Bounds on the magnetization curve of the spin-1/2 Heisenberg antiferromagnet on the bilayer Shastry–Sutherland lattice, J = (1, 1/4, 2/3)

Spins 1/2 sit on the infinite bilayer Shastry–Sutherland lattice. Its 2D cell has eight sites (A1 to A8), and A2(0,1) is A2 shifted by (0,1) cells. Each cell's 24 bonds form three symmetry classes:
class 1, J₁ = 1: A1–A2, A1–A2(0,1), A1–A3, A1–A3(−1,0), A2–A4, A2–A4(−1,0), A3–A4, A3–A4(0,1), A5–A6, A5–A6(1,0), A5–A8, A5–A8(0,−1), A6–A7, A6–A7(0,−1), A7–A8, A7–A8(−1,0) (in a layer, making separate nets)
class 2, J₂ = 1/4: A1–A4(−1,1), A2–A3, A5–A7(1,−1), A6–A8 (in a layer, making dimers)
class 3, J₃ = 2/3: A1–A7, A2–A6, A3–A8, A4–A5 (rungs, making dimers)
H = Σ J Sᵢ·Sⱼ − h Σ Sᶻᵢ counts each bond once, with ħ = 1. Bound the ground-state energy per site e at every h ≥ 0, and the field h* at which all spins become polarized.

Decimal bounds and ranges are rounded outwards (lower ends down, upper ends up). Gaps and the trial energy's size come from the rounded bounds.

Let c₁, c₂, c₃ be the mean of ⟨S·S⟩ over each class, and m that of ⟨Sᶻ⟩. Then e = 2c₁ + (1/8)c₂ + (1/3)c₃ − hm. A piece with total spin T has Tᶻ ≤ T, so any rising line under its levels, plotted against T, is an operator inequality in Tᶻ. Averaged over the piece's symmetry copies, it holds for these means in any state. S₁, S₂, … are a piece's spins as listed, and a sum of spins shares its letter with its quantum number.

The bond A1–A2 has levels −3/4, 1/4 at T = 0, 1, so c₁ ≥ max[−3/4, 2m − 3/4].
The bond A1–A4(−1,1) likewise gives c₂ ≥ max[−3/4, 2m − 3/4].
The bond A1–A7 likewise gives c₃ ≥ max[−3/4, 2m − 3/4].
(a) On the five-arm star {A1, A2, A3, A7, A2(0,1), A3(−1,0)}, K = S₂+…+S₆ and T = S₁+K give S₁·K = (1/2)T(T+1) − (1/2)K(K+1) − 3/8. Its lowest level for each T is −3/4, −5/4, −7/4, 5/4 at T = 0, 1, 2, 3, and Tᶻ averages to 6m. So
  4c₁ + c₃ ≥ max[−7/4, 18m − 31/4].
(b) On the triangle {A1, A2, A3}, T = S₁+S₂+S₃ gives S₁·S₂ + S₁·S₃ + S₂·S₃ = (1/2)T(T+1) − 9/8. Its lowest level for each T is −3/4, 3/4 at T = 1/2, 3/2, and Tᶻ averages to 3m. So
  2c₁ + c₂ ≥ max[−3/4, (9/2)m − 3/2].
(c) On the square {A1, A4, A2, A3} (opposite corners first), K = S₁+S₂, L = S₃+S₄ and T = K+L give K·L = (1/2)T(T+1) − (1/2)L(L+1) − (1/2)K(K+1). Its lowest level for each T is −2, −1, 1 at T = 0, 1, 2, and Tᶻ averages to 4m. So
  4c₁ ≥ max[−2, 4m − 2, 8m − 3].

Minimizing e under these, with c₁ ≤ 1/4, c₂ ≤ 1/4, c₃ ≤ 1/4 and |m| ≤ 1/2, gives a broken line:
h | optimal c₁, c₂, c₃ | optimal m | e ≥
0 to 5/12 | −1/2, 1/4, 1/4 | 0 | −85/96
5/12 to 143/48 | −1/3, −1/12, −5/12 | 1/6 | −235/288 − (1/6)h
143/48 to 227/48 | −1/4, 1/8, −1/4 | 1/4 | −109/192 − (1/4)h
above 227/48 | 1/4, 1/4, 1/4 | 1/2 | 59/96 − (1/2)h
As e is concave in h, and its slope is at least −1/2, only the corners need proof, each by a positive combination of the inequalities:
  h = 0: e = (5/48)(−c₃) + (7/16)(4c₁ + c₃) + (1/8)(2c₁ + c₂) ≥ −5/192 − 49/64 − 3/32 = −85/96
  h = 5/12: e = (1/3)(4c₁ + c₃) + (1/8)(2c₁ + c₂) + (5/12)(c₁ − m) ≥ −7/12 − 3/32 − 5/24 = −85/96
  h = 143/48: e = (1/3)(c₃ − 2m) + (1/16)(4c₁ + 2c₂ − 9m) + (7/4)(c₁ − m) ≥ −1/4 − 3/16 − 7/8 = −21/16
  h = 227/48: e = (7/4)(c₁ − 2m) + (1/3)(c₃ − 2m) + (1/16)(4c₁ + 2c₂ − 9m) ≥ −21/16 − 1/4 − 3/16 = −7/4

Trial states give upper bounds. In the cone state the spins have azimuth 0° at A1, 180° at A2, 180° at A3, 0° at A4, 180° at A5, 0° at A6, 180° at A7, 0° at A8 in every cell, and one polar angle θ. So e ≤ −(53/96) sin²θ + (59/96) cos²θ − (1/2)h cos θ, which is least at cos θ = (3/14)h, up to 1.
State 1 has A1, A4, A6 and A8 down and the rest up: c₁ = −1/4, c₂ = 1/4, c₃ = −1/4 and m = 0, so e ≤ −53/96.
State 2 has all spins up: c₁ = 1/4, c₂ = 1/4, c₃ = 1/4 and m = 1/2, so e ≤ 59/96 − (1/2)h.

The pieces are added one at a time below. Gaps are relative to 0.552, the size of the trial energy at h = 0. The last column is what the inequalities allow once e is at most the trial energy, before that is rounded.
h | e ≥ from bonds | with (a) | with (b) | with (c) | e ≤ | gap | m over its saturated value
0 | −1.844 | −1.011 | −0.886 | −0.886 | −0.552 (state 1) | 61% | ≤ 0.51
1 | −1.844 | −1.105 | −1.018 | −0.983 | −0.605 (cone) | 68% | ≤ 0.62
2 | −1.844 | −1.261 | −1.205 | −1.150 | −0.766 (cone) | 70% | ≤ 0.73
3 | −1.844 | −1.461 | −1.405 | −1.318 | −1.034 (cone) | 51% | 0.11 to 0.83
4 | −1.844 | −1.661 | −1.605 | −1.568 | −1.409 (cone) | 29% | 0.29 to 0.94

Above h = 227/48 the lower bound equals the polarized state's energy, so h* ≤ 227/48. The cone is lower than that state up to h = 14/3. So 4.666 ≤ h* ≤ 4.730.